Order of two Bloch levels at M in a hexagonal lattice with space group P6₃

A particle in the infinite continuum has H = −∇² + V, with

V = −0.1 C₁ − 0.1 C₂ − 0.1 C₃ + 0.05 C₄
C₁ = cos x + cos y + cos(x − y)
C₂ = [sin x − sin y − sin(x − y)] sin z
C₃ = [sin x − sin y − sin(x − y)] cos z
C₄ = [sin(2x − y) − sin(x − 2y) − sin(x + y)] sin z

The coordinates are the phases bᵢ·r of the cell's reciprocal basis, so ∇² = ∂x² + ∂x∂y + ∂y² + 1.5∂z², with energies in units of ħ²b₁²/2m. Reciprocal vectors G = (h, j, l) have integer entries, and |G|² = h² + hj + j² + 1.5l².

At Bloch vector k = (1/2, 0, 0), sector A is odd under (x, y, z) → (−x, −y, z + π). Sector B is even under (−x, −y, z + π). Bound their lowest levels, E_A and E_B, and Δ = E_B − E_A.

Bounds are rounded outwards (lower ones down, upper ones up), and each term in a sum's upper bound is rounded up. Percentages, and bounds on Δ for this V, come from the printed numbers.

Term by term V ≥ −(0.1×3 + 0.1×3 + 0.1×3 + 0.05×3) = −1.05, and subdividing the cell proves V ≥ v = −0.301.

Sector A has symmetrized waves of kinetic energy 0.25, 0.75, 1.75, …, of which 18 are needed.

function | kinetic energy t | mean square
f₁ = sin(x/2) | 0.25 | 1/2
f₂ = sin(3x/2 − y) | 1.75 | 1/2
f₃ = sin(x/2 + y) | 1.75 | 1/2
f₄ = cos(x/2) cos z | 1.75 | 1/4
f₅ = cos(x/2) sin z | 1.75 | 1/4
f₆ = sin(3x/2) | 2.25 | 1/2
f₇ = cos(x/2 − y) cos z | 2.25 | 1/4
f₈ = cos(x/2 − y) sin z | 2.25 | 1/4
f₉ = cos(3x/2 − y) cos z | 3.25 | 1/4
f₁₀ = cos(3x/2 − y) sin z | 3.25 | 1/4
f₁₁ = cos(x/2 + y) cos z | 3.25 | 1/4
f₁₂ = cos(x/2 + y) sin z | 3.25 | 1/4
f₁₃ = cos(3x/2) cos z | 3.75 | 1/4
f₁₄ = cos(3x/2) sin z | 3.75 | 1/4
f₁₅ = cos(3x/2 − 2y) sin z | 4.75 | 1/4
f₁₆ = cos(x/2 − 2y) sin z | 4.75 | 1/4
f₁₇ = cos(5x/2 − y) sin z | 6.25 | 1/4
f₁₈ = cos(3x/2 + y) sin z | 6.25 | 1/4

C₁f₁ = −(1/2) f₁ + (1/2) f₂ + (1/2) f₃ + (1/2) f₆
C₂f₁ = (1/2) f₅ − f₈ + (1/2) f₁₀ + (1/2) f₁₂ − (1/2) f₁₄
C₃f₁ = (1/2) f₄ − f₇ + (1/2) f₉ + (1/2) f₁₁ − (1/2) f₁₃
C₄f₁ = (1/2) f₁₀ − (1/2) f₁₂ + (1/2) f₁₅ − (1/2) f₁₆ − (1/2) f₁₇ + (1/2) f₁₈
Vf₁ = 0.05 f₁ − 0.05 f₂ − 0.05 f₃ − 0.05 f₄ − 0.05 f₅ − 0.05 f₆ + 0.1 f₇ + 0.1 f₈ − 0.05 f₉ − 0.025 f₁₀ − 0.05 f₁₁ − 0.075 f₁₂ + 0.05 f₁₃ + 0.05 f₁₄ + 0.025 f₁₅ − 0.025 f₁₆ − 0.025 f₁₇ + 0.025 f₁₈

So f₁ has energy θ = 0.25 + 0.05 = 0.3, and squared couplings (after normalization) w₂ = 0.05² = 0.0025, w₃ = 0.05² = 0.0025, w₄ = 0.05²/2 = 0.00125, w₅ = 0.05²/2 = 0.00125, w₆ = 0.05² = 0.0025, w₇ = 0.1²/2 = 0.005, w₈ = 0.1²/2 = 0.005, w₉ = 0.05²/2 = 0.00125, w₁₀ = 0.025²/2 = 0.0003125, w₁₁ = 0.05²/2 = 0.00125, w₁₂ = 0.075²/2 = 0.0028125, w₁₃ = 0.05²/2 = 0.00125, w₁₄ = 0.05²/2 = 0.00125, w₁₅ = 0.025²/2 = 0.0003125, w₁₆ = 0.025²/2 = 0.0003125, w₁₇ = 0.025²/2 = 0.0003125 and w₁₈ = 0.025²/2 = 0.0003125. Orthogonal to f₁, H ≥ t + v ≥ 0.75 − 0.301 = 0.449. By the Schur complement, any E below 0.449 with Σ w/(t + v − E) ≤ θ − E is a lower bound. At E = 0.282 the sum is 0.0075/1.167 + 0.0125/1.667 + 0.005625/2.667 + 0.0025/3.167 + 0.000625/4.167 + 0.000625/5.667 ≤ 0.0065 + 0.0075 + 0.0022 + 0.0008 + 0.0002 + 0.0002 = 0.0174, and θ − E = 0.018, so E_A ≥ 0.282. Temple's inequality, with variance Σw = 0.029375 and the second level at least 0.449, gives 0.3 − 0.029375/0.149 ≥ 0.102. V averages 0 in f₇, so f₁ + u f₇ has energy (0.3 + 0.1 u + 1.125 u²)/(1 + 0.5 u²), and u = −0.051 gives E_A ≤ 0.298.

Sector B starts at t = 0.25, 0.75, 1.75, …, of which 17 are needed.

function | t | mean square
g₁ = cos(x/2) | 0.25 | 1/2
g₂ = cos(x/2 − y) | 0.75 | 1/2
g₃ = cos(3x/2 − y) | 1.75 | 1/2
g₄ = cos(x/2 + y) | 1.75 | 1/2
g₅ = sin(x/2) sin z | 1.75 | 1/4
g₆ = sin(x/2) cos z | 1.75 | 1/4
g₇ = cos(3x/2) | 2.25 | 1/2
g₈ = sin(3x/2 − y) sin z | 3.25 | 1/4
g₉ = sin(3x/2 − y) cos z | 3.25 | 1/4
g₁₀ = sin(x/2 + y) sin z | 3.25 | 1/4
g₁₁ = sin(x/2 + y) cos z | 3.25 | 1/4
g₁₂ = sin(3x/2) sin z | 3.75 | 1/4
g₁₃ = sin(3x/2) cos z | 3.75 | 1/4
g₁₄ = sin(3x/2 − 2y) sin z | 4.75 | 1/4
g₁₅ = sin(x/2 − 2y) sin z | 4.75 | 1/4
g₁₆ = sin(5x/2 − y) sin z | 6.25 | 1/4
g₁₇ = sin(3x/2 + y) sin z | 6.25 | 1/4

C₁g₁ = (1/2) g₁ + g₂ + (1/2) g₃ + (1/2) g₄ + (1/2) g₇
C₂g₁ = (1/2) g₅ − (1/2) g₈ − (1/2) g₁₀ + (1/2) g₁₂
C₃g₁ = (1/2) g₆ − (1/2) g₉ − (1/2) g₁₁ + (1/2) g₁₃
C₄g₁ = (1/2) g₈ − (1/2) g₁₀ − (1/2) g₁₄ − (1/2) g₁₅ + (1/2) g₁₆ − (1/2) g₁₇
Vg₁ = −0.05 g₁ − 0.1 g₂ − 0.05 g₃ − 0.05 g₄ − 0.05 g₅ − 0.05 g₆ − 0.05 g₇ + 0.075 g₈ + 0.05 g₉ + 0.025 g₁₀ + 0.05 g₁₁ − 0.05 g₁₂ − 0.05 g₁₃ − 0.025 g₁₄ − 0.025 g₁₅ + 0.025 g₁₆ − 0.025 g₁₇

Here θ = 0.25 − 0.05 = 0.2, and w₂ = 0.1² = 0.01, w₃ = 0.05² = 0.0025, w₄ = 0.05² = 0.0025, w₅ = 0.05²/2 = 0.00125, w₆ = 0.05²/2 = 0.00125, w₇ = 0.05² = 0.0025, w₈ = 0.075²/2 = 0.0028125, w₉ = 0.05²/2 = 0.00125, w₁₀ = 0.025²/2 = 0.0003125, w₁₁ = 0.05²/2 = 0.00125, w₁₂ = 0.05²/2 = 0.00125, w₁₃ = 0.05²/2 = 0.00125, w₁₄ = 0.025²/2 = 0.0003125, w₁₅ = 0.025²/2 = 0.0003125, w₁₆ = 0.025²/2 = 0.0003125 and w₁₇ = 0.025²/2 = 0.0003125. E must stay below 0.75 − 0.301 = 0.449. At E = 0.155 the sum is 0.01/0.294 + 0.0075/1.294 + 0.0025/1.794 + 0.005625/2.794 + 0.0025/3.294 + 0.000625/4.294 + 0.000625/5.794 ≤ 0.0341 + 0.0058 + 0.0014 + 0.0021 + 0.0008 + 0.0002 + 0.0002 = 0.0446, and θ − E = 0.045, so E_B ≥ 0.155. Temple's inequality, with variance Σw = 0.029375, gives 0.2 − 0.029375/0.249 ≥ 0.082. V averages 0 in g₂, so g₁ + u g₂ has energy (0.2 − 0.2 u + 0.75 u²)/(1 + u²), and u = 0.18 gives E_B ≤ 0.183.

So far −0.143 ≤ Δ ≤ −0.099, which already puts B lower. Now let P project on a sector's n functions of least kinetic energy, listed above or not. Ritz's upper bound ignores the rest. Schur's lower bound keeps the couplings to them, but lowers V to −0.301 among them. Aronszajn's lowers W = V + 0.301 ≥ 0 to WP(PWP)⁻¹PW, and also bounds the second level, which Temple's inequality needs.

sector | n | Ritz (upper) | Schur | Aronszajn | Temple | (upper − best lower)/splitting | time
A | 1 | 0.300 | 0.282 | 0.283 | 0.102 | 15% | 4 ms
A | 6 | 0.2951 | 0.2848 | 0.2851 | 0.2475 | 8.9% | 5 ms
A | 15 | 0.28727 | 0.28637 | 0.28638 | 0.27997 | 0.79% | 6 ms
A | 39 | 0.2864498 | 0.2864445 | 0.2864445 | 0.2863562 | 0.0047% | 11 ms
A | 90 | 0.28644485 | 0.28644473 | 0.28644473 | 0.28644162 | 0.00011% | 28 ms
B | 1 | 0.200 | 0.155 | 0.161 | 0.106 | 35% | 4 ms
B | 6 | 0.1774 | 0.1734 | 0.1735 | 0.1597 | 3.5% | 5 ms
B | 15 | 0.17483 | 0.17392 | 0.17393 | 0.16891 | 0.80% | 6 ms
B | 39 | 0.1739957 | 0.1739925 | 0.1739925 | 0.1739520 | 0.0028% | 11 ms
B | 90 | 0.17399274 | 0.17399269 | 0.17399269 | 0.17399177 | 4.4×10⁻⁵% | 26 ms

Hence −0.11245216 ≤ Δ ≤ −0.11245199, and B is lower. Among all the levels at this k (uncertified), E_A is band 2 and E_B is band 1.

First-order perturbation theory gives Δ = −0.1. Second order gives 0.3 − 0.0075/1.5 − 0.0125/2 − 0.005625/3 − 0.0025/3.5 − 0.000625/4.5 − 0.000625/6 ≈ 0.28592 for A, which is provably too low, by about 0.47% of |Δ|. For B it gives 0.2 − 0.01/0.5 − 0.0075/1.5 − 0.0025/2 − 0.005625/3 − 0.0025/3.5 − 0.000625/4.5 − 0.000625/6 ≈ 0.17092, which is provably too low, by about 2.7% of |Δ|.

With λV in place of V, the two unrounded second-order sums predict Δ ≈ −0.1 λ − 0.015 λ².

λ | predicted | certified Δ
−1 | 0.0850 | [0.0829, 0.0830]
0.25 | −0.0259 | [−0.0259, −0.0258]
0.5 | −0.0538 | [−0.0535, −0.0534]
1 | −0.115 | [−0.113, −0.112]
2 | −0.260 | [−0.241, −0.240]
4 | −0.640 | [−0.506, −0.505]